Sums of squares for a spin-½ chain with XXZ, YY and Z terms

Each site n ∈ ℤ has a spin ½, with Pauli matrices Xₙ, Yₙ, Zₙ, and

H = Σₙ [−XₙXₙ₊₁Zₙ₊₂ + 0.25 YₙYₙ₊₁ − 0.5 Zₙ].

Bound the ground-state energy per site, e, by writing H as a constant plus squares.

Bounds are rounded outwards (lower ones down, upper ones up), but values after ≈ are rounded to the nearest. Gaps come from the printed numbers.

Term by term, e ≥ −1.75. Anticommuting terms do better, with a term shared among its translates where that helps: (−0.5X₁X₂Z₃ − 0.5X₂X₃Z₄ − 0.5Z₂)² = 0.75, which leaves 0.25Y₁Y₂, so e ≥ −√0.75 − 0.25 ≥ −1.117.

A square A†A has a nonnegative mean, and a Pauli string's lies in [−1, 1]. Write ≃ for equality once summed over translates.
A = 8 − 4Z₂ + 2Y₁Y₂ − 3X₁X₂Z₃ − 5X₂X₃Z₄ has A†A = 118 − 64Z₂ + 32Y₁Y₂ − 48X₁X₂Z₃ + 12Z₁Z₂Z₃ − 80X₂X₃Z₄ ≃ 118 − 64Z₁ + 32Y₁Y₂ − 128X₁X₂Z₃ + 12Z₁Z₂Z₃.
The summand of H is then ≃ (1/128) A†A − 59/64 − (3/32) Z₁Z₂Z₃, so e ≥ −59/64 − 3/32 = −65/64 ≈ −1.0156.

A better choice:
B = 8 − 3Z₃ − Z₁Z₃ − 3X₁X₂Z₃ − 4X₂X₃Z₄ − 4X₃X₄Z₅ has B†B = 115 + 6Z₁ − 48Z₃ + 18X₁X₂ − 16Z₁Z₃ − 48X₁X₂Z₃ − 64X₂X₃Z₄ − 64X₃X₄Z₅ ≃ 115 − 42Z₁ + 18X₁X₂ − 16Z₁Z₃ − 176X₁X₂Z₃.
C = 9 − 6Z₂ + 4Y₁Y₂ − X₂X₃ + Z₁Z₃ − 2X₁X₂Z₃ − 4X₂X₃Z₄ has C†C = 155 − 108Z₂ + 8Z₄ + 72Y₁Y₂ − 18X₂X₃ + 18Z₁Z₃ − 36X₁X₂Z₃ + 4Z₁Z₂Z₃ − 72X₂X₃Z₄ ≃ 155 − 100Z₁ − 18X₁X₂ + 72Y₁Y₂ + 18Z₁Z₃ − 108X₁X₂Z₃ + 4Z₁Z₂Z₃.
The summand of H is then ≃ 0.0036 B†B + 0.00347 C†C − 0.95185 − 0.0018 Z₁ − 0.00234 X₁X₂ + 0.00016 Y₁Y₂ − 0.00486 Z₁Z₃ + 0.00836 X₁X₂Z₃ − 0.01388 Z₁Z₂Z₃, so e ≥ −0.98325, after subtracting the sizes of the leftover strings.

Matrix-product states of bond dimension χ give e ≤ −0.884 (χ = 2), −0.9124 (χ = 4) and −0.9129 (χ = 8 to 32). From its unrounded means, the best has ⟨B†B⟩ = 8.5 and ⟨C†C⟩ = 5.4. With their weights these contribute 0.0306 + 0.0187 = 0.0493 to its excess of about 0.0704 over −0.98325, and the leftover strings the rest. The best product state found has −0.7071, which puts the correlation energy at about 0.2058. Gaps to −0.9129 below are fractions of that.

A semidefinite program finds the best squares built from all strings, of limited length, in a window of sites, with leftover terms of H bounded by their size:

most factors | most sites spanned | window | strings | e ≥ | gap | time
1 | 1 | 4 | 13 | −1.536 | 303% | 0.01 s
1 | 1 | 12 | 37 | −1.533 | 301% | 0.03 s
2 | 2 | 4 | 40 | −1.007 | 46% | 0.02 s
2 | 2 | 10 | 112 | −0.958 | 22% | 0.1 s
2 | 3 | 6 | 100 | −0.943 | 15% | 0.07 s
3 | 3 | 4 | 112 | −0.967 | 26% | 0.06 s
3 | 3 | 6 | 208 | −0.925 | 5.9% | 0.5 s
2 | 3 | 10 | 184 | −0.935 | 11% | 0.5 s
3 | 3 | 8 | 304 | −0.9162 | 1.6% | 4 s
3 | 4 | 6 | 397 | −0.925 | 5.9% | 3 s

So −0.9162 ≤ e ≤ −0.9129. The lower bound comes from the row (3, 3, 8), by a separate certificate that is not printed.

uncertified mean | best row's optimum | trial state
XₙXₙ₊₁Zₙ₊₂ | 0.455 | 0.445
YₙYₙ₊₁ | −0.512 | −0.504
Zₙ | 0.667 | 0.684
XₙXₙ₊₁ | 0.398 | 0.407
ZₙZₙ₊₂ | 0.411 | 0.424
ZₙZₙ₊₁Zₙ₊₂ | 0.704 | 0.711